Quantum Max Cut on a graph with 10 vertices and 18 edges

On 10 qubits, hᵢⱼ = (1 − SWAPᵢⱼ)/2 projects on a singlet. Bound the top eigenvalue λ of Σ hᵢⱼ over the 18 edges 1–2, 1–5, 1–7, 2–3, 2–5, 3–4, 3–7, 4–5, 4–7, 5–6, 5–9, 5–10, 6–7, 6–8, 7–8, 7–10, 8–9, 9–10.

Bounds are rounded outwards (lower ones down, upper ones up). Percentages come from the printed bounds, and the share of λ that the matching achieves is rounded down.

Any state's score bounds λ from below. A maximum cut, {1,3,4,6,9,10} | {2,5,7,8}, misses 2–5, 3–4, 7–8, 9–10, and scores 14/2 as a product state. Singlets on the matching 1–2, 3–4, 5–9, 6–8, 7–10 leave 1/4 on the other edges, and score 5 + 13/4 = 8.25.

From above, a star of d edges has Σh ≤ (d+1)/2, so the positive parts of 2⟨h⟩ − 1 form a fractional matching. Its dual, yᵢ + yⱼ ≥ 1 with y = 1/2 on every vertex, gives λ ≤ (18 + 5)/2 = 11.5.

Squares of Hermitian operators are nonnegative, and expand by h² = h and {hᵢⱼ, hᵢₖ} = (hᵢⱼ + hᵢₖ − hⱼₖ)/2. Images are under the 4 symmetries generated by (1 4)(2 3)(5 7)(6 10)(8 9) and (1 10)(2 9)(3 8)(4 6).
  (7 − 4(h₁,₂ + h₂,₃) − 2h₂,₅)² = 49 − 28(h₁,₂ + h₂,₃) − 16h₂,₅ − 8h₁,₃ − 4(h₁,₅ + h₃,₅), weight 5, 4 images
  (10 − 2(h₁,₅ + h₅,₁₀) − (h₂,₅ + h₅,₉) − 5(h₄,₅ + h₅,₆))² ≤ 100 − 22(h₁,₅ + h₅,₁₀) − 11.5(h₂,₅ + h₅,₉) − 47.5(h₄,₅ + h₅,₆) − (h₁,₂ + h₉,₁₀) (non-edges dropped), weight 6, 2 images
  (3 − 2(h₁,₂ + h₁,₅ + h₂,₅))² = 9 − 6(h₁,₂ + h₁,₅ + h₂,₅), weight 23, 4 images
The weighted sum is ≥ 0, with constant 4×5×49 + 2×6×100 + 4×23×9 = 3008. Dropping non-edges, each coefficient of −h should reach 287:
  1–2, 3–4, 6–8, 9–10: 5×28 + 6×1 + 23×6 = 284, short by 3 each
  1–5, 4–7, 5–10, 6–7: 5×4 + 6×22 + 23×6 = 290
  1–7, 4–5, 5–6, 7–10: 6×47.5 = 285, short by 2 each
  2–3, 8–9: 2×5×28 = 280, short by 7 each
  2–5, 3–7, 5–9, 7–8: 5×16 + 6×11.5 + 23×6 = 287
Since h ≤ 1, λ ≤ (3008 + 34)/287 < 10.5994.

Diagonalization certifies 9.47341 ≤ λ ≤ 9.47342. Measured from the lower end, the stars are 21% off and these squares 12%. At level k of a hierarchy, a semidefinite program finds the best sum of squares of degree-k polynomials in Paulis or swaps:
  Pauli level 1 (15 moments): λ ≤ 13.5001, 43% off
  swap level 1 (193 moments): λ ≤ 9.7290, 2.7% off
  Pauli level 2 (193 moments, 0.1 s): λ ≤ 9.6010, 1.3% off
  swap level 1 plus products of two edges (768 moments, 2 s): λ ≤ 9.47342, <0.001% off

Uncertified ⟨h⟩ at swap level 1 (in brackets, the top eigenstate), for one edge of each symmetry class: 0.61 (0.41) on 1–2, 0.40 (0.49) on 1–5, 0.64 (0.64) on 1–7, 0.75 (0.89) on 2–3, 0.40 (0.39) on 2–5.

Total spin 5 scores 0. For each lower total spin S, the top eigenvalue, and its bound from swap level 1 with ⟨hS²⟩ = S(S+1)⟨h⟩ imposed:
  S = 4, irrep [9,1], dimension 10 − 1 = 9: x/2 ≈ 3.896, where x² − 11x + 25 = 0; bound 3.896
  S = 3, irrep [8,2], dimension 45 − 10 = 35: 7.091; bound 7.114
  S = 2, irrep [7,3], dimension 120 − 45 = 75: 8.407; bound 8.571
  S = 1, irrep [6,4], dimension 210 − 120 = 90: 9.473; bound 9.623
  S = 0, irrep [5,5], dimension 252 − 210 = 42: 9.449; bound 9.639
Only S = 0 and 1 have bounds reaching λ.

By the printed squares alone, the matching achieves 8.25/10.5994 ≥ 77.8% of λ.